Two proposed lower bounds for three attracting masses, 2, 2 and 3

In the 3D continuum (ħ = 1), three particles with masses 2, 2 and 3 have
H = p₁²/4 + p₂²/4 + p₃²/6 − 1/r₁₂ − 5/r₁₃ − 5/r₂₃.
E is the bottom of the spectrum at zero total momentum, with no exchange symmetry imposed.
Test these claims.
(a) E is concave in the inverse masses and couplings, so they may be replaced by their means, 4/9 and 11/3. Hall and Post's bound then gives E ≥ −(9/8)·(11/3)²/(4/9).
(b) The local energy of exp(−r₁₂/2 − 3r₁₃ − 3r₂₃) is at least its value for a large triangle, where the 1/r terms vanish and no cosine exceeds 1: E ≥ (−1/2 − 15 − 15 − 3 − 3 − 12)/4.

Final and intermediate bounds are rounded outwards (lower ones down, upper ones up) unless marked otherwise, with their coefficients rounded in the safe direction. The gap comes from the printed bounds.

1. A trial state. Any state's mean energy bounds E from above. Put r₁₂ = x + y, r₁₃ = x + z, r₂₃ = y + z, with volume r₁₂r₁₃r₂₃ dx dy dz. For the weight exp(−αx − βy − γz), let Π = αβγ. In units of 1/Π³, the overlap (the integral of 1) is 2(α + β + γ)(αβ + αγ + βγ) − 4Π, and the integral of 1/r₁₂ is 2α²β² + (α + β + γ)Π. By parts, ψ = e^(−F) has ⟨p²⟩ = ⟨∇²F⟩/2. Take ψ = exp(−r₁₂/2 − 3r₁₃/2 − 3r₂₃/2).
ψ² has (α, β, γ) = (4, 4, 6), Π = 96 and overlap 2·14·64 − 4·96 = 1408. 1/r₁₂ gives 2·16² + 1344 = 1856, 1/r₁₃ gives 2·24² + 1344 = 2496 and 1/r₂₃ gives 2·24² + 1344 = 2496.
Then p₁² gives (1/2)·1856 + (3/2)·2496 = 4672, p₂² gives (1/2)·1856 + (3/2)·2496 = 4672 and p₃² gives (3/2)·2496 + (3/2)·2496 = 7488. The kinetic energy is (1/4)·4672 + (1/4)·4672 + (1/6)·7488 = 3584 and the net attraction is 1856 + 5·2496 + 5·2496 = 26816.
Multiplying the exponents by λ gives ⟨H⟩ ≤ 2.5455λ² − 19.045λ. At λ ≈ 3.741, E ≤ −19.045²/(4·2.5455) ≤ −35.62.

2. A bound that holds. Each of these momenta is conjugate to its pair's separation, and is squared using p₁ + p₂ + p₃ = 0:
k₁₂ = p₁/2 − p₂/2, k₁₂² = p₁²/2 + p₂²/2 − p₃²/4
k₁₃ = 3p₁/4 − p₃/4, k₁₃² = 3p₁²/4 − 3p₂²/16 + p₃²/4
k₂₃ = 3p₂/4 − p₃/4, k₂₃² = −3p₁²/16 + 3p₂²/4 + p₃²/4
The kinetic energy is at least 0.08k₁₂² + 28k₁₃²/75 + 28k₂₃²/75, term by term:
p₁²: (1/2)·0.08 + (3/4)(28/75) − (3/16)(28/75) = 1/4
p₂²: (1/2)·0.08 − (3/16)(28/75) + (3/4)(28/75) = 1/4
p₃²: −(1/4)·0.08 + (1/4)(28/75) + (1/4)(28/75) = 1/6
As ak² − g/r ≥ −g²/(4a), E ≥ −(1/0.08 + 2·25/(28/75))/4 = −1025/28 ≥ −36.61.

3. The claims.
(a) comes to −34.04 (rounded down), and is false: the trial state lies at least 1.58 below it. Concavity runs the other way: the symmetric system is the mean of the six relabellings of this one, so its energy is at least E.
(b) comes to −12.13 (rounded down), and is false: the trial state lies at least 23.49 below it. Those exponents are half the cusp values, so −1/(2r₁₂) − 5/(2r₁₃) − 5/(2r₂₃) is left over and the local energy has no lower bound.

Result: −36.61 ≤ E ≤ −35.62. The gap is 2.8% of the trial state's total binding, 35.62.